Exactly solvable pieces for the spin-1/2 Heisenberg model on a bond-depleted body-centred cubic lattice, J = (1/3, 2/3, 1, 1)

Spins 1/2 sit on an infinite body-centred cubic lattice with 3/16 of its bonds removed. Its 3D cell has four sites (A1 to A3, B), and B(0,0,1) is B shifted by (0,0,1) cells. Each cell's 13 bonds form four symmetry classes:
class 1, J₁ = 1/3: A1–B(0,0,1), A2–B, A3–B (making three-arm stars)
class 2, J₂ = 2/3: A1–A2, A1–A2(−1,1,0), A1–A3, A1–A3(0,−1,1), A2–A3(0,−1,0), A2–A3(1,−1,1) (making a connected net)
class 3, J₃ = 1: A1–A1(1,0,0), A2–A2(1,0,0), A3–A3(1,0,0) (making chains)
class 4, J₄ = 1: B–B(1,0,0) (making chains)
H = Σ J Sᵢ·Sⱼ counts each bond once, with ħ = 1. Bound the ground-state energy per site, e.

Decimal bounds are rounded outwards (lower ones down, upper ones up). Gaps and percentages come from the printed numbers.

Let cₖ be the mean of ⟨S·S⟩ over class k. The classes have 3/4, 3/2, 3/4 and 1/4 bonds per site, so e = (1/4)c₁ + c₂ + (3/4)c₃ + (1/4)c₄. An operator inequality on a small piece, averaged over its symmetry copies, constrains c₁, c₂, c₃ and c₄ in any state. Minimizing e under such constraints gives a lower bound. A piece's sites are numbered as listed, and a sum of spins shares its letter with its quantum number.

Single bonds allow −3/4 ≤ c₁, c₂, c₃, c₄ ≤ 1/4, so e ≥ −27/16, with the optimum c = (−3/4, −3/4, −3/4, −3/4).

Stars.
(a) On the four-arm star {A1, A2, A3, A1(1,0,0), A1(−1,0,0)}, K = S₂+S₃+S₄+S₅ and T = S₁+K give S₁·K = (1/2)T(T+1) − (1/2)K(K+1) − 3/8, with minimum −3/2 at (K, T) = (2, 3/2) (next −1 at (1, 1/2), then 0 at (0, 1/2)). Its bonds 1–2, 1–3 (class 2) and 1–4, 1–5 (class 3) give 2c₂ + 2c₃ ≥ −3/2, which the last optimum's −3 violates.
(b) The four-arm star {B, A2, A3, B(1,0,0), B(−1,0,0)} has the levels of (a). Its bonds 1–2, 1–3 (class 1) and 1–4, 1–5 (class 4) give 2c₁ + 2c₄ ≥ −3/2, which the last optimum's −3 violates.
(c) On the six-arm star {A1, A2, A3, A1(1,0,0), A1(−1,0,0), A2(−1,1,0), A3(0,−1,1)}, K = S₂+…+S₇ and T = S₁+K give S₁·K = (1/2)T(T+1) − (1/2)K(K+1) − 3/8, with minimum −2 at (K, T) = (3, 5/2) (next −3/2 at (2, 3/2), then −1 at (1, 1/2)). Its bonds 1–2, 1–3, 1–6, 1–7 (class 2) and 1–4, 1–5 (class 3) give 4c₂ + 2c₃ ≥ −2, which the last optimum's −9/2 violates.
By (a), (b) and (c), e = (1/4)(2c₂ + 2c₃) + (1/8)(2c₁ + 2c₄) + (1/8)(4c₂ + 2c₃) ≥ −3/8 − 3/16 − 1/4 = −13/16, now at c = (−1/4, −1/4, −1/2, −1/2).

Complete multipartite pieces.
(d) On the square {A1, A2(1,0,0), A2, A1(1,0,0)} (opposite corners first), K = S₁+S₂, L = S₃+S₄ and T = K+L give K·L = (1/2)T(T+1) − (1/2)L(L+1) − (1/2)K(K+1), with minimum −2 at (K, L, T) = (1, 1, 0) (next −1 at (1, 1, 1)). Its bonds 1–3, 2–4 (class 2) and 1–4, 2–3 (class 3) give 2c₂ + 2c₃ ≥ −2, which the last optimum's −3/2 satisfies.
They gain nothing, as c = (−1/4, −1/4, −1/2, −1/2) still satisfies all 5 inequalities kept for these pieces. The others aren't listed here.

Trial states give upper bounds.
Put A2 and A3 down and A1 and B up, reversing with each step along the first, second or third axis. Then 3 of 3, 6 of 6, 3 of 3 and 1 of 1 bonds are antiparallel, so c = (−1/4, −1/4, −1/4, −1/4) and e ≤ −9/16 = −0.5625.
On each antiparallel bond of class 2, 3 or 4, with i up and j down, now apply exp(−2iθ SˣᵢSʸⱼ), and write s = sin θ, u = cos θ. These gates commute, and a partner of spin S shortens a site's mean spin by u^(2S). Summing 2S over a site's partners gives m = 6 (A1, A2, A3) and 2 (B). With g = uᵐ⁻¹, a gated bond's ⟨S·S⟩ is multiplied by gᵢgⱼ + s(gᵢ + gⱼ), and any other's by u^(2S) for each partner that its ends don't share:
  c₁ = −(1/4)u⁸
  c₂ = −(1/4)u¹⁰ − (1/2)su⁵
  c₃ = −(1/4)u¹⁰ − (1/2)su⁵
  c₄ = −(1/4)u² − (1/2)su
At s = 0.18, c ≈ (−0.21914, −0.29493, −0.29493, −0.33043) and e ≤ −0.6535.

Each row keeps the pieces above it, except in the last column. Gaps run from the exact fractions above to the −0.6535 of the gated state, relative to its magnitude.
pieces added | inequalities kept for these pieces (the strongest for each left side) | e ≥ | gap | e ≥ from these and single bonds
single bonds | 8 | −1.6875 | 158% | −1.6875
stars | 23 | −0.8125 | 24% | −0.8125
complete multipartite pieces | 5 | −0.8125 | 24% | −1.0625
The last column also rests on:
  2c₁ + c₃ + c₄ ≥ −2, from equal weights on the square {A1, B(1,0,1), A1(1,0,0), B(0,0,1)} (opposite corners first)
  4c₂ + 2c₃ ≥ −5/2, from equal weights on the complete bipartite graph of 2 + 3 sites {A1, A2(−1,0,0), A2, A1(−1,0,0), A3(0,−1,1)}
  for complete multipartite pieces, e = (1/8)c₄ + (1/8)(2c₂ + 2c₃) + (1/8)(2c₁ + c₃ + c₄) + (3/16)(4c₂ + 2c₃) ≥ −3/32 − 1/4 − 1/4 − 15/32 = −17/16
Of the inequalities kept in all rows together, 22 aren't printed above, as no bound in the table needs them.

So −0.8125 ≤ e ≤ −0.6535. The gated state leaves slack 0.3203 in (a), 0.4009 in (b) and 0.2304 in (c). Multiplied by 1/4, 1/8 and 1/8, that is 50%, 32% and 18% of the gap of 0.1590. With e ≤ −0.6535, single bonds and the lettered inequalities force −0.568 ≤ c₂ ≤ 0.097; c₃ ≤ 0.136.

Varying J₁ alone also uses:
  2c₄ ≥ −1, from equal weights on the two-arm star {B, B(1,0,0), B(−1,0,0)}
  3c₁ ≥ −5/4, from equal weights on the three-arm star {B, A2, A3, A1(0,0,−1)}
  c₁ + c₂ + 2c₃ ≥ −3/2, from equal weights on the four-arm star {A1, A2, A1(1,0,0), A1(−1,0,0), B(0,0,1)}
  3c₁ + 2c₄ ≥ −7/4, from equal weights on the five-arm star {B, A2, A3, A1(0,0,−1), B(1,0,0), B(−1,0,0)}
  c₁ + 4c₂ + 2c₃ ≥ −9/4, from equal weights on the seven-arm star {A1, A2, A3, A1(1,0,0), A1(−1,0,0), B(0,0,1), A2(−1,1,0), A3(0,−1,1)}
The bound is then a broken line:
J₁ | optimal c | e ≥
0 to 1 | (−1/4, −1/4, −1/2, −1/2) | −3/4 − (3/16)J₁
1 to 2 | (−5/12, −1/4, −5/12, −1/4) | −5/8 − (5/16)J₁